A Delsarte–Yudin test of the axes through the tensor product of simplices with 3 and 5 vertices as a ground state of 1/r⁴ on ℝP⁷

N = 15 undirected axes in ℝ⁸ act as classical particles. Two at an angle θ have the distance r = sin θ. The energy E sums 1/r⁴ over all 105 pairs, and E₀ is its minimum. The candidate is the axes through the tensor products of unit vectors to the vertices of regular simplices of 3 and 5 points.

Bounds are rounded outwards (lower ones down, upper ones up). Unlike other decimals, differences from a bound (also as percentages) use its printed value.

Inner products multiply. Changing a factor contributes −1/2 and −1/4 respectively, in 2 and 4 ways. For axes these inner products are squared.

With t = cos²θ, a pair has f(t) = 1/(1 − t)². The zonal polynomials of ℝP⁷ are P₁ = (8t − 1)/7, P₂ = (40t² − 20t + 1)/21, P₃ = (896t³ − 840t² + 180t − 5)/231, P₄ = (3840t⁴ − 5376t³ + 2240t² − 280t + 5)/429, P₅ = (22528t⁵ − 42240t⁴ + 26880t³ − 6720t² + 560t − 7)/1001, … Decimals are calculated from unrounded values, and then rounded.
t | partners n | f | P₁ | P₂ | P₃ | P₄ | P₅
1/64 | 8 | 4096/3969 | −1/8 | 17/512 | −233/22528 | 2287/851968 | 0.00020921
1/16 | 4 | 256/225 | −1/14 | −1/224 | 17/1232 | −427/36608 | 3937/512512
1/4 | 2 | 16/9 | 1/7 | −1/14 | 1/154 | 2/143 | −10/1001
So E/N = ½ Σ n f = 811792/99225. The candidate's structure factors S_k = 1 + Σ n P_k are S₁ = 0, S₂ = 495/448, S₃ = 2775/2816, S₄ = 1.0028, S₅ = 1.0124, so it's a 1-design. Any configuration's S_k are sums of squares, and for h = Σ c_k P_k,
2E/N = 15c₀ − h(1) + Σ n (f − h) + Σ_(k≥1) c_k S_k.
A bound needs h ≤ f and c₁, c₂, … ≥ 0.

Interpolating f at its own 1/64, 1/64, 1/16, 1/16, 1/4, 1/4 gives Newton coefficients 4096/3969, 524288/250047, 3.4107, 4.8906, 8.6082, 14.261, and h = 1.5127 + 5.6504 P₁ + 8.8178 P₂ + 7.3675 P₃ + 3.3017 P₄ + 0.63366 P₅. It proves E₀/N ≥ −2.30, and misses the candidate by (c₂S₂ + c₃S₃ + c₄S₄ + c₅S₅)/2 ≈ 10.5.

With S₁ = 0 the 14 partners have the mean t = 1/16, so Jensen's inequality suggests a tangent there. At t = 1/16, f = 256/225 and f′ = 8192/3375, so the tangent is h = 4352/3375 + (7168/3375) P₁. The slack f − h = (256/3375)(t − 1/16)²(47 − 32t)/(1 − t)² is nonnegative on [0, 1). Hence E₀/N ≥ (15c₀ − h(1))/2 = (15 × 4352/3375 − 256/75)/2, and
7.964 ≤ E₀/N ≤ 8.182.

These bounds differ by 0.218, which is 7.2% of the 3.02 saved over random positions. Of the slack, 14.8% comes from t = 1/64 and 85.2% from t = 1/4. The candidate is not a ground state: numerical descent reaches a verified E/N ≤ 7.982, which is below the candidate's E/N by 0.199, or 91% of the gap. So 7.964 ≤ E₀/N ≤ 7.982.